Anharmonic zero-point energy of the bromodifluoromethyl radical

In dimensionless normal coordinates q ∈ ℝ⁶, without rotational and Coriolis terms, model the bromodifluoromethyl radical (SMILES F[C](F)Br) by H = Σωᵢ(pᵢ² + qᵢ²)/2 + V₃ + V₄ + 0.2Σqᵢ⁶, with pᵢ = −i∂ᵢ. In cm⁻¹, ω₁ = 1199 (C–F stretch), ω₂ = 1144 (C–F stretch), ω₃ = 667 (mixed), ω₄ = 577 (bend), ω₅ = 320 (mixed) and ω₆ = 307 (bend), and

V₃ = −186q₁²q₂ − 26q₁²q₃ + 41(q₁q₃q₆ + q₂q₃²) − 35q₂³ − 40q₂²q₃ − 25q₂²q₄ − 60q₂q₃q₄ + 17q₂q₆² − 8.9q₃³ − 16q₃²q₄ − 24(q₃²q₅ + q₃q₅²) − 10q₄³ − 8.4q₅³ − 14q₅q₆²,
V₄ = 4.1q₁⁴ + 24q₁²q₂² − 7.6q₁²q₃² − 6.4q₁²q₄² − 1.6q₁²q₅² − 5.2q₁²q₆² + 0.85q₂⁴ − 3q₂²q₃² − 3.8q₂²q₄² − 0.44q₂²q₅² − 2.7q₂²q₆² + 0.36q₃⁴ − 1.3q₃²q₄² + 4q₃²q₅² − 0.34q₃²q₆² + 0.53q₄²q₅² + 0.27q₅⁴ + 0.33q₅²q₆².

These are the leading terms, rounded, of a fit to B3LYP/def2-TZVPP gradients, and the sextic wall is added by hand. Bound the lowest eigenvalue E. All claims are about this model, not about experiment.

Bounds, including any figure marked "at least", are rounded outwards (lower ones down, upper ones up), and the threshold for t is rounded up. Widths and percentages come from the printed numbers.

The wall is needed. Without it, the potential along q = t(0, 1, 0, 1, 0, 0) is 860.5t² − 70t³ − 2.95t⁴, negative beyond t = 8.94, so a wave packet moved out there has arbitrarily low energy.

The harmonic ground state has energy 2107, plus ¾(4.1 + 0.85 + 0.36 + 0.27) + ¼(24 − 7.6 − 6.4 − 1.6 − 5.2 − 3 − 3.8 − 0.44 − 2.7 − 1.3 + 4 − 0.34 + 0.53 + 0.33) = 3.305 from V₄ and 2.25 from the wall. So E ≤ 2112.555. At second order, V₃'s mean slopes lower this by 116.5²/2288 + 58.35²/1334 + 35.5²/1154 + 31.6²/640 = 11.1365, and its three-quantum states by 3.8617 (2.4418 from q₁²q₂). The result, 2097.5568, is no bound.

For polynomials Wᵢ(q), ‖(∂ᵢ + Wᵢ)ψ‖² ≥ 0 says that pᵢ² ≥ ∂ᵢWᵢ − Wᵢ². So E ≥ L if the potential plus Σωᵢ(∂ᵢWᵢ − Wᵢ²)/2 − L is a sum of squares. A semidefinite program finds W and Gram matrices of sizes 50 and 34, which are then made exact and checked. The slack is the distance from L to the best upper bound, 2097.54, relative to the 15.0 by which the harmonic state lies above that.

terms in Wᵢ | coefficients | L | slack | time
linear | 24 | 1516.8 | 3870% | 1.1 s
linear, and qᵢ², qᵢ³ | 34 | 1875.8 | 1480% | 1.2 s
any quadratic (without qᵢ³) | 92 | 2036.4 | 408% | 1.2 s
cubic in qᵢ and one other mode | 132 | 2064.3 | 222% | 1.2 s
any cubic | 268 | 2095.8 | 12% | 3.2 s

Ritz's method gives E ≤ 2101.42 with up to 2 quanta (28 states), 2097.57 with up to 4 quanta (210 states) and 2097.54 with up to 6 quanta (924 states). Up to 10 quanta change none of these digits.

The last certificate's largest terms are

W₁ ≈ 0.997q₁ − 0.108q₁q₂ + 0.02q₃q₆ − 0.012q₁q₃
W₂ ≈ 0.995q₂ − 0.074 − 0.047q₁² − 0.031q₂²
W₃ ≈ 0.998q₃ − 0.054 + 0.034q₂q₃ − 0.028q₃q₅
W₄ ≈ 0.998q₄ − 0.041 − 0.025q₂q₃ − 0.017q₄²
W₅ ≈ 0.999q₅ − 0.071 − 0.037q₃q₅ − 0.026q₅²
W₆ ≈ 1.001q₆ − 0.028q₅q₆ + 0.023q₂q₆ + 0.015q₁q₃

To first order, −186q₁²q₂ calls for 2·(−186)/3542 = −0.11 as the coefficient of q₁q₂ in W₁; the optimum has −0.11. The dual program is a relaxation: it minimizes the energy over moments of q that obey just these inequalities. The next table gives the fall in L when one Wᵢ alone is kept linear, and uncertified moments for linear W / cubic W / the best Ritz state.

mode | loss | ⟨q⟩ | ⟨q²⟩ | ⟨q⁴⟩
1 (1199) | 59 | 0 | 0.731 / 0.509 / 0.508 | 16.09 / 0.71 / 0.77
2 (1144) | 43 | 0.047 / 0.103 / 0.102 | 0.751 / 0.519 / 0.517 | 10.73 / 0.78 / 0.81
3 (667) | 8.2 | 0.091 / 0.092 / 0.091 | 0.918 / 0.514 / 0.513 | 17.31 / 0.80 / 0.79
4 (577) | 8.2 | 0.067 / 0.065 / 0.065 | 0.798 / 0.511 / 0.510 | 14.30 / 0.79 / 0.78
5 (320) | 6.1 | 0.060 / 0.101 / 0.100 | 0.614 / 0.514 / 0.512 | 5.80 / 0.79 / 0.79
6 (307) | 0.24 | 0 | 0.754 / 0.505 / 0.504 | 9.53 / 0.77 / 0.76

Of the first row's slack, the second row (one-mode terms) removes 62%, and the fourth (those and pairs of modes) 94%. For this model of the bromodifluoromethyl radical, 2095.8 ≤ E ≤ 2097.54, a width of 0.083% of E. The harmonic value 2107 is too high by at least 9.4, and the second-order one is too high by at least 0.016. With the wall raised from 0.2, the same methods give [2099.0, 2102.3] (width 3.3) at 0.6 and [2108.8, 2117.4] (width 8.6) at 2.

Gaps and ratios use the printed bounds unless stated. Intermediate decimals and uncertified values are each rounded from full precision, but the second-order result uses the printed terms. The final lower bound is the row 'any cubic', and needs its whole certificate, not just the terms printed.